Energy bounds for the spin-1 XXZ chain with bonds from the substitution A → ABB, B → AAA

An infinite chain has spins Sₙ of length 1 (ħ = 1). A bond of type A adds SˣₙSˣₙ₊₁ + SʸₙSʸₙ₊₁ + 2 SᶻₙSᶻₙ₊₁ to H, and one of type B adds −2 (SˣₙSˣₙ₊₁ + SʸₙSʸₙ₊₁) − 4 SᶻₙSᶻₙ₊₁. Each site adds 0.5 (Sᶻₙ)². The letters are those of the infinite word that A → ABB, B → AAA generates. Bound the ground-state energy per site, e.

Bounds are rounded outwards (lower ones down, upper ones up). Gaps come from the printed bounds.

The word begins ABBAAAAAAABBABBABBABBABB. The letter counts transform by [[1, 3], [2, 0]], with leading eigenvalue 3, so A and B have frequencies 3/5 and 2/5. Counting longer words in the substituted ones gives theirs likewise. Share each term equally among the windows of three spins that hold it. H is the sum of the windows' operators, so e is at least the mean of their lowest levels.

bonds | frequency | operator | lowest level
AA | 2/5 | 0.5 (Sˣ₁Sˣ₂ + Sʸ₁Sʸ₂) + Sᶻ₁Sᶻ₂ + 0.5 (Sˣ₂Sˣ₃ + Sʸ₂Sʸ₃) + Sᶻ₂Sᶻ₃ + (1/6) (Sᶻ₁)² + (1/6) (Sᶻ₂)² + (1/6) (Sᶻ₃)² | −1.8096
AB | 1/5 | 0.5 (Sˣ₁Sˣ₂ + Sʸ₁Sʸ₂) + Sᶻ₁Sᶻ₂ − (Sˣ₂Sˣ₃ + Sʸ₂Sʸ₃) − 2 Sᶻ₂Sᶻ₃ + (1/6) (Sᶻ₁)² + (1/6) (Sᶻ₂)² + (1/6) (Sᶻ₃)² | −2.6081
BA | 1/5 | −(Sˣ₁Sˣ₂ + Sʸ₁Sʸ₂) − 2 Sᶻ₁Sᶻ₂ + 0.5 (Sˣ₂Sˣ₃ + Sʸ₂Sʸ₃) + Sᶻ₂Sᶻ₃ + (1/6) (Sᶻ₁)² + (1/6) (Sᶻ₂)² + (1/6) (Sᶻ₃)² | −2.6081
BB | 1/5 | −(Sˣ₁Sˣ₂ + Sʸ₁Sʸ₂) − 2 Sᶻ₁Sᶻ₂ − (Sˣ₂Sˣ₃ + Sʸ₂Sʸ₃) − 2 Sᶻ₂Sᶻ₃ + (1/6) (Sᶻ₁)² + (1/6) (Sᶻ₂)² + (1/6) (Sᶻ₃)² | −3.5

So e ≥ −2.4671.

From above, cut the chain into blocks in symmetrized ground states, so that cut bonds average to zero. For example, open blocks have ground energies −2.000 for A, −3.000 for B, −5.049 for AAA, −6.485 for AAB, −8.218 for ABB and −8.125 for BAB. Optimized cuts give e ≤ −1.199 for blocks of up to 2 spins, −1.833 for 4, −2.065 for 6, −2.118 for 8 and −2.180 for 10. With up to six, the main blocks are BBABB (40% of the spins), AAABB (20%) and BBAAA (20%). After 6 substitutions A and B become blocks of 729 and 729 spins that tile the chain with the frequencies of A and B. On them, matrix-product states of bond dimension 16 have energies of at most −1706.28 and −1816.73, so the mean energy over the mean length gives e ≤ −2.4011.

In the optimized lower bounds below, each window may pass to the next any operator on their common spins, which can beat the shares printed above. A gap is the distance to −2.4011, as a fraction of that bound's depth below the infinite-temperature energy of 1/3.

spins | words | equal shares | gap | optimized | gap | time
3 | 4 | −2.4671 | 2.4% | −2.446 | 1.6% | 0.4 s
4 | 6 | −2.460 | 2.2% | −2.427 | 0.95% | 2 s
5 | 8 | −2.437 | 1.3% | −2.4092 | 0.30% | 18 s

Hence −2.4092 ≤ e ≤ −2.4011. The lower bound comes from the optimized windows of five spins in this table, by a separate certificate that is not printed.